Second-order bounds on the π population of C7 in the heptatrienyl radical

The heptatrienyl radical, C₇H₉, is the planar all-trans zigzag CH₂–CH–CH–CH–CH–CH–CH₂, numbered 1 to 7 in that order. Its chain bonds lie in the yz plane at ±30° to +y, with the even atoms towards +z, and all its angles are 120°. Its bonds, and their symmetric copies, are C1–C2 = 1.36, C2–C3 = 1.43, C3–C4 = 1.40 and C–H = 1.09 Å. Ĥ is the Coulomb Hamiltonian of 7 π electrons (44 more are frozen) in 7 orbitals: π₁² π₂² π₃² π₄¹ of Hartree–Fock (ROHF) in cc-pVDZ, and the 3 virtual π combinations closest to the STO-3G space. Its rounded integrals define a finite-basis problem, not the continuum one. Energies are in Eh, with totals counted from E(ROHF) = −270.245 Eh. The spin-averaged Fock levels are π₁ −0.466 (25% on C4), π₂ −0.407 (25% each on C2 and C6), π₃ −0.324 (25% on C4), π₄ −0.096 (37% each on C3 and C5), π₅ 0.225 (26% on C4), π₆ 0.339 (25% each on C2 and C6) and π₇ 0.415 (24% on C4). Percentages are uncertified weights of orbitals on atoms and, below, of vectors in excitations i → a of the ROHF determinant (only the largest are listed).

ψ is the lowest of 392 ²A₂ states (in C₂v), and A is the π population of C7, the number of electrons in its atomic orbital, averaged over its C₂v images. Operators are projected on these states. Atomic orbitals are the valence STO-3G functions, projected on the active orbitals and Löwdin-orthogonalized. Enclose ⟨A⟩ in ψ with a width quadratic in the error of the trial states φ: configuration interaction truncated by excitation rank. A sharp floor under the second level may be used. Bounds are rounded outwards. Widths are taken from the printed bounds; other table entries, intermediate steps and diagnostics use unrounded values.

As exceptions, shares of the width and ratios quoted in the text come from the printed numbers. The bound s on the sine of φ's angle to ψ is rounded up.

The one-electron matrix of A has the rounded eigenvalues 0 (×5), 0.5 (×2). Filling the unrounded ones from either end with 4 up spins and 3 down spins gives A₋ = 0 ≤ A ≤ A₊ = 2. The second ²A₂ level (41% π₂ → π₄), rounded down, is β = 0.079. A verified Cholesky factorization of Ĥ − β plus a rank-one term proves that only ψ lies below it (this step needs the whole matrix, and is not timed below). Let E and a be the means in φ, r = (Ĥ − E)φ, σ = ‖r‖ and f = (A − a)φ. By Temple and Eckart, the sine of φ's angle to ψ is at most s = σ/√(σ² + (β − E)²).

For x ⊥ φ, subtracting [Ĥ, |x⟩⟨φ| − |φ⟩⟨x|] from A leaves ⟨A⟩ unchanged since ψ is an eigenstate (the hypervirial theorem). In φ, the mean becomes a′ = a − 2⟨r, x⟩ and the spread ρ = ‖f − Kx‖, where K is Ĥ − E projected off φ. Splitting ψ along and across φ then puts ⟨A⟩ between a′ ∓ 2sρ + s²(A∓ − a′ ∓ 2σ‖x‖), and solving Kx ≈ f removes the term linear in s.

CISDTQ has E = −0.0889 and σ = 0.01733, so s = 0.01733/√(0.01733² + 0.1679²) ≈ 0.103. It has a = 1.0225, ‖f‖ = 0.3800 and ⟨r, f⟩ = 2.97×10⁻⁶. On f, K has mean 0.46761 and root mean square 0.47582, so the best multiple is x = (0.46761/0.47582²) f = 2.07 f, with ρ = 0.3800×√(1 − (0.46761/0.47582)²) ≈ 0.0703. With x minimizing ρ among m vectors f, Kf, …:
m | ms | ρ | ‖x‖ | a′ | 2sρ | lower | upper
0 | – | 0.380 | 0 | 1.0225 | 0.0780 | 0.93 | 1.12
1 | 0.9 | 0.0703 | 0.785 | 1.0225 | 0.0144 | 0.997 | 1.048
2 | 2 | 0.0349 | 0.830 | 1.0224 | 0.00717 | 1.004 | 1.041
4 | 4 | 0.0127 | 0.853 | 1.0225 | 0.00261 | 1.008 | 1.036
8 | 6 | 0.00208 | 0.864 | 1.0225 | 0.000427 | 1.010 | 1.034
16 | 8 | 1.20×10⁻⁵ | 0.864 | 1.0225 | 2.46×10⁻⁶ | 1.011 | 1.034

At m = 8 the bounds are 1.0225 − 0.000427 − 0.0105×(1.022 + 0.030) and 1.0225 + 0.000427 + 0.0105×(0.978 + 0.030). The two terms in ρ are then 3.6% of the width, against 82% at m = 0. The last x is 31% π₃ → π₅, 19% π₂ → π₄ and 19% π₂ → π₆, and its largest contributions to a′ − a are −3.8×10⁻⁵ (π₁ π₂² π₃² → π₄ π₅² π₆ π₇), 2.0×10⁻⁵ (π₁ π₂ π₃² π₄ → π₅² π₆² π₇) and −1.2×10⁻⁵ (π₁ π₂² π₃² → π₅² π₆² π₇).

Diagonalization gives 1.0225, from which these errors are counted. Each row uses the first m within 15% of its best width (before clipping to A's range), and the last column divides its width by 0.00828, the distance from ROHF's 1.03073 to the uncertified true 1.02245 (A₋ or A₊ marks a bound no better than that):
φ | dimension | σ | s | error of a | of the last a′ | width at m = 0 | m used | lower | upper | relative width
ROHF | 1 | 0.238 | 0.949 | 0.0083 | −0.012 | 2.0 | 1 | A₋ | A₊ | 240
CIS | 13 | 0.219 | 0.902 | 0.0031 | 0.00094 | 2.0 | 2 | A₋ | A₊ | 240
CISD | 85 | 0.0921 | 0.497 | 0.0020 | 2.0×10⁻⁵ | 1.4 | 4 | 0.71 | 1.33 | 75
CISDT | 233 | 0.0636 | 0.359 | 0.00045 | 3.1×10⁻⁵ | 0.82 | 4 | 0.86 | 1.18 | 39
CISDTQ | 353 | 0.0173 | 0.103 | 6.7×10⁻⁵ | 2.2×10⁻⁶ | 0.19 | 8 | 1.010 | 1.034 | 2.9
CISDTQ5 | 389 | 0.00780 | 0.0464 | 6.7×10⁻⁶ | 2.3×10⁻⁷ | 0.075 | 8 | 1.0200 | 1.0248 | 0.58

From CIS to CISDTQ5, s falls 19-fold, the plain width 27-fold and the corrected one 420-fold. The ROHF value, 1.03073, is first excluded by CISDTQ5, and that proves that correlation in this space lowers ⟨A⟩ by 0.0059 to 0.0108. Of the uncertified shift, −0.00828, changes of occupation (chiefly π₁ −0.052, π₂ −0.069, π₃ −0.111, π₅ +0.114 and π₆ +0.066) supply −0.00239. The other −0.00589 is off-diagonal, A_pq times the density matrix, with its largest terms from π₂–π₄ (2×0.158×(−0.0406) ≈ −0.013) and π₄–π₆ (2×0.151×0.0297 ≈ 0.0090).

Changing C1–C2 from 1.36 Å, with new orbitals, CISDTQ5 gives:
C1–C2 | ROHF | range | s | m | ρ | a′ | lower | upper
1.20 Å | 1.0247 | [0, 2] | 0.029 | 8 | 0.0013 | 1.0210 | 1.0200 | 1.0219
1.50 Å | 1.0337 | [0, 2] | 0.064 | 8 | 0.0020 | 1.0209 | 1.0164 | 1.0251
1.60 Å | 1.0332 | [0, 2] | 0.074 | 8 | 0.0019 | 1.018 | 1.012 | 1.025